Temple's bound for H₈⁷⁺ as a piece of the diamond lattice

Nuclei 1–8, each of charge 1, are fixed at (0,0,2), (0,2,0), (1,1,3), (1,3,1), (2,2,2), (2,4,0), (3,3,3) and (4,4,2), in units of 2/√3. An electron in ℝ³, at distances r₁, …, r₈ from them, has H = −½Δ − 1/r₁ − … − 1/r₈ in atomic units. We enclose its ground energy E from a trial function's mean ⟨H⟩ and variance σ².

Bounds are rounded outwards (lower ones down, upper ones up), and gaps come from the printed numbers. Each basis's ⟨H⟩ and Eckart's numerator are rounded up, and ρ and Eckart's denominator down.

The point group Cs makes the sites within {1,8}, {2,6} and {3,7} equivalent. The distances, which the sums use unrounded, are
site | to 1 | to 2 | to 3 | to 4 | to 5 | to 6 | to 7 | to 8 | others' charge/distance, summed | ⟨H⟩ in its 1s orbital
1 | 0 | 3.27 | 2 | 3.83 | 3.27 | 5.66 | 5.03 | 6.53 | 1.90 | −2.37
2 | 3.27 | 0 | 3.83 | 2 | 3.27 | 3.27 | 5.03 | 5.66 | 2.06 | −2.52
3 | 2 | 3.83 | 0 | 3.27 | 2 | 5.03 | 3.27 | 5.03 | 2.27 | −2.71
4 | 3.83 | 2 | 3.27 | 0 | 2 | 2 | 3.27 | 3.83 | 2.63 | −3.05
5 | 3.27 | 3.27 | 2 | 2 | 0 | 3.27 | 2 | 3.27 | 2.72 | −3.13

The ground state has no node, so the group leaves it unchanged, and all trial functions below are invariant too. If ρ is at most the next level of that symmetry, then ⟨(H−E)(H−ρ)⟩ ≥ 0, so E ≥ ⟨H⟩ − σ²/(ρ − ⟨H⟩) once ⟨H⟩ < ρ. Birman–Schwinger with N Sturmian shells on each of the 8 sites and a bounded tail certifies these floors under the first three such levels:
N | lowest | second | third | time
2 | −5.61 | −5.59 | −5.56 | 20 ms
4 | −3.55 | −3.31 | −3.10 | 40 ms
6 | −3.35 | −2.98 | −2.64 | 0.1 s
8 | −3.33 | −2.93 | −2.55 | 1.0 s
9 | −3.322 | −2.921 | −2.537 | 1.7 s
So take ρ = −2.93.

As a first trial function u, add up
e^(−1.2rᵢ²) for i = 1,8;
−e^(−0.15rᵢ²) + e^(−1.2rᵢ²) for i = 2,6;
−e^(−0.15rᵢ²) + 3e^(−1.2rᵢ²) for i = 3,7;
2e^(−0.15r₄²) + 7e^(−1.2r₄²);
3e^(−0.15r₅²) + 10e^(−1.2r₅²).
With T = −½Δ and V = T − H, normalized u has ⟨T⟩ = 0.750, ⟨V⟩ = 3.932, ‖Tu‖² = 1.6597, 2⟨Tu,Vu⟩ = 7.5504 and ⟨V²⟩ = 16.8318. So ⟨H⟩ is in [−3.183, −3.182] and σ² = ‖Hu‖² − ⟨H⟩² ≈ 1.6597 − 7.5504 + 16.8318 − 10.1303, from unrounded integrals, is at most 0.811, which gives E ≥ −3.183 − 0.811/0.252 ≥ −6.41.

Now give each site Gaussians with exponents 0.03×2.5ʲ, j = 0–31 for s, 1–10 for p, 1–6 for d and 2–4 for f, and keep their combinations of that symmetry; the interval integrals take 23 s. Temple uses the Ritz vector, and Lehmann's bound is Temple's maximized over the basis, which grows in j or in angular momentum, whichever gives the smaller σ². The split is the percentage of σ² within 0.1 of a site, from 0.1 to 1, and beyond 1 (uncertified).
basis | size | ⟨H⟩ | σ² ≤ | split | Temple | Lehmann | its gap/(−E)
s, j≤3 | 20 | −3.237 | 0.492 | 34/52/14 | −4.84 | −4.74 | 45%
s, j≤6 | 35 | −3.287 | 0.299 | 73/18/9 | −4.13 | −4.04 | 23%
s, j≤10 | 55 | −3.288 | 0.0953 | 51/21/28 | −3.56 | −3.55 | 7.9%
s, j≤15 | 80 | −3.288 | 0.0514 | 10/38/52 | −3.44 | −3.43 | 4.3%
sp, j≤15 | 210 | −3.3119 | 0.00930 | 54/16/30 | −3.337 | −3.335 | 0.70%
sp, j≤20 | 235 | −3.3119 | 0.00489 | 12/30/58 | −3.325 | −3.324 | 0.37%
spd, j≤20 | 361 | −3.31303 | 0.000894 | 56/15/29 | −3.3154 | −3.3153 | 0.069%
spd, j≤25 | 386 | −3.31303 | 0.000452 | 13/29/58 | −3.3143 | −3.3142 | 0.035%
spdf, j≤25 | 473 | −3.313093 | 8.22×10⁻⁵ | 66/18/16 | −3.31331 | −3.31329 | 0.0059%
spdf, j≤31 | 503 | −3.3130935 | 3.45×10⁻⁵ | 19/42/39 | −3.313184 | −3.313165 | 0.0022%
In the last row Temple's bound is 3.45×10⁻⁵/0.383 ≈ 9.0×10⁻⁵ under ⟨H⟩, and beats the Sturmian floor −3.322.

Raising the top exponent from 7.3 to 286 divides σ² by 3.1 and lifts Temple's bound by 0.57, while the unrounded ⟨H⟩ moves by 0.002. A missing cusp costs variance in proportion to (charge × ψ)² at the site. The best ψ has |ψ| = 0.039 at {1,8}, |ψ| = 0.090 at {2,6}, |ψ| = 0.15 at {3,7}, |ψ| = 0.39 at {4} and |ψ| = 0.49 at {5}, which, counting every site, predicts shares of 1%, 3%, 10%, 33% and 53% (rounded to total 100%); within 0.1 of the sites, the row s, j≤6 has 1%, 3%, 10%, 32% and 54%.

Leaving out some of the 503 functions moves the two unrounded bounds as follows:
left out | ⟨H⟩ rises by | Lehmann falls by
j>10 | 6.2×10⁻⁶ | 0.12
exponents up to 0.075 | 2.9×10⁻⁷ | 4.0×10⁻⁶
p | 0.00081 | 0.014
d | 0.00024 | 0.0032
f | 5.7×10⁻⁵ | 0.00081
those on {1,8} | 0.00034 | 0.0033
those on {2,6} | 0.0016 | 0.0046
those on {3,7} | 0.0045 | 0.010
those on {4} | 0.013 | 0.020
those on {5} | 0.023 | 0.071

The second level's floor from N = 2, −5.59, is under E itself and can't serve as ρ. With ρ = −3.31 from N = 4, Temple's last gap would be 0.011 in place of 9.0×10⁻⁵. Lehmann's method with two levels under ρ = −2.54 gives E ≥ −3.313129. Its floor for the second level of this symmetry, with the second Ritz value, puts that level in [−2.905828, −2.905741], which is [0.40726, 0.40739] above E. By Eckart's inequality, at most (⟨H⟩ − E)/(ρ − E) ≤ 3.6×10⁻⁵/0.383 ≤ 9.4×10⁻⁵ of the last Ritz vector's squared norm lies outside the true state. Altogether −3.313129 ≤ E ≤ −3.3130935.